Certified correlations of the spin-1 Heisenberg bond-alternating chain with biquadratic exchange

Each cell n ∈ ℤ has spins aₙ and bₙ of length 1 (ħ = 1), and

H = Σₙ [aₙ·bₙ + 0.75 [bₙ·aₙ₊₁ + (bₙ·aₙ₊₁)²] + (aₙ·bₙ)²].

Bound the mean of O = aₙ·bₙ, averaged over n, in every ground state, and then other correlations.

Bounds are rounded outwards (lower ones down, upper ones up). Widths come from the printed bounds.

The spectrum of O runs from −2 to 1. A matrix-product state of bond dimension χ = 48 has energy at most U = 0.5087 per cell. A ground state of H is a trial state for H + tΣₙO, so if that operator's energy is at least L(t), then t⟨O⟩ ≥ L(t) − U.

For t = 1, that operator is the sum of the translates of

K = a₁·b₁ + a₂·b₂ + 0.75 b₁·a₂ + 0.5 (a₁·b₁)² + 0.5 (a₂·b₂)² + 0.75 (b₁·a₂)².

The lowest sectors of K begin at −0.163 for total spin 0, −0.573 for 1 and −0.018 for 2. The lowest is a root of 16λ⁴ − 88λ³ + 86λ² + 55λ − 15. So ⟨O⟩ ≥ (−0.573 − 0.5087)/1 ≥ −1.082.

For t = −1, take

K = 0.75 b₁·a₂ + (a₁·b₁)² + 0.75 (b₁·a₂)².

The sectors of K begin at 1 for total spin 0, 1.363 for 1, 1 for 2 and 2.5 for 3. So ⟨O⟩ ≤ (1 − 0.5087)/(−1) ≤ −0.491.

Averaged over translations, any state's density matrix on the consecutive sites a₁, b₁, a₂, b₂, a₃, b₃, a₄ (written a₁…a₄) has equal marginals on its first and last five spins. Minimizing the energy over all such matrices, at round values of t picked with hindsight from the optimization below, gives:

t | L(t) | ⟨O⟩
−1 | 1.081 | ≤ −0.572
−0.5 | 0.843 | ≤ −0.668
−0.2 | 0.6153 | ≤ −0.533
0.5 | 0.007 | ≥ −1.004
1 | −0.473 | ≥ −0.982
2 | −1.568 | ≥ −1.039

With t optimized for each side, and shown rounded, the interval closes as follows. Each row rests on separate certificates, which are not printed. Widths are fractions of the operator's spectral range.

best cluster tried of each length, by L(0) | L(0) | best t (lower, upper) | ⟨O⟩ | width | time
a₁b₁a₂ | −0.00001 | 2.765, −1.0 | −1.184 to −0.491 | 23% | 0.06 s
a₁…b₂ | 0.348 | 1.43, −0.82 | −1.067 to −0.505 | 19% | 0.1 s
a₁…a₃ | 0.399 | 1.4, −0.7038 | −1.029 to −0.617 | 14% | 0.2 s
a₁…b₃ | 0.399 | 1.4, −0.71 | −1.029 to −0.618 | 14% | 0.3 s
a₁…a₄ | 0.451 | 0.91, −0.565 | −0.981 to −0.672 | 10% | 2 s

Without any U, a₁…a₄ allows −2 to 1; with U = 1.75001 (χ = 1), −1.600 to 0.615; with U = 0.739 (χ = 2), −1.146 to −0.361; with U = 0.569 (χ = 4), −1.035 to −0.577; with U = 0.524 (χ = 8), −0.997 to −0.646.

The same method bounds other means. The last two columns, from the density matrix that gives L(0) and from the trial state, are uncertified.

operator | spectral range | proved on a₁…a₄ | width | at L(0) | trial state
aₙ·bₙ | 3 | −0.981 to −0.672 | 10% | −0.842 | −0.841
bₙ·aₙ₊₁ | 3 | −0.931 to −0.520 | 14% | −0.759 | −0.703
(aₙ·bₙ)² | 3 | 1 to 1.220 | 7.3% | 1.053 | 1.053
(bₙ·aₙ₊₁)² | 3 | 1.002 to 1.289 | 9.6% | 1.080 | 1.099
aₙ·aₙ₊₁ | 3 | −0.473 to −0.038 | 15% | −0.270 | −0.214
aₙ·bₙ₊₁ | 3 | −0.154 to 0.490 | 21% | 0.212 | 0.157
bₙ·aₙ₊₂ | 3 | −0.155 to 0.492 | 22% | 0.210 | 0.151
aₙ·aₙ₊₂ | 3 | −0.446 to 0.142 | 20% | −0.161 | −0.092
aₙ·bₙ₊₂ | 3 | −0.549 to 0.203 | 25% | −0.246 | −0.090

The signs of ⟨aₙ·bₙ₊₁⟩, ⟨bₙ·aₙ₊₂⟩, ⟨aₙ·aₙ₊₂⟩ and ⟨aₙ·bₙ₊₂⟩ stay open.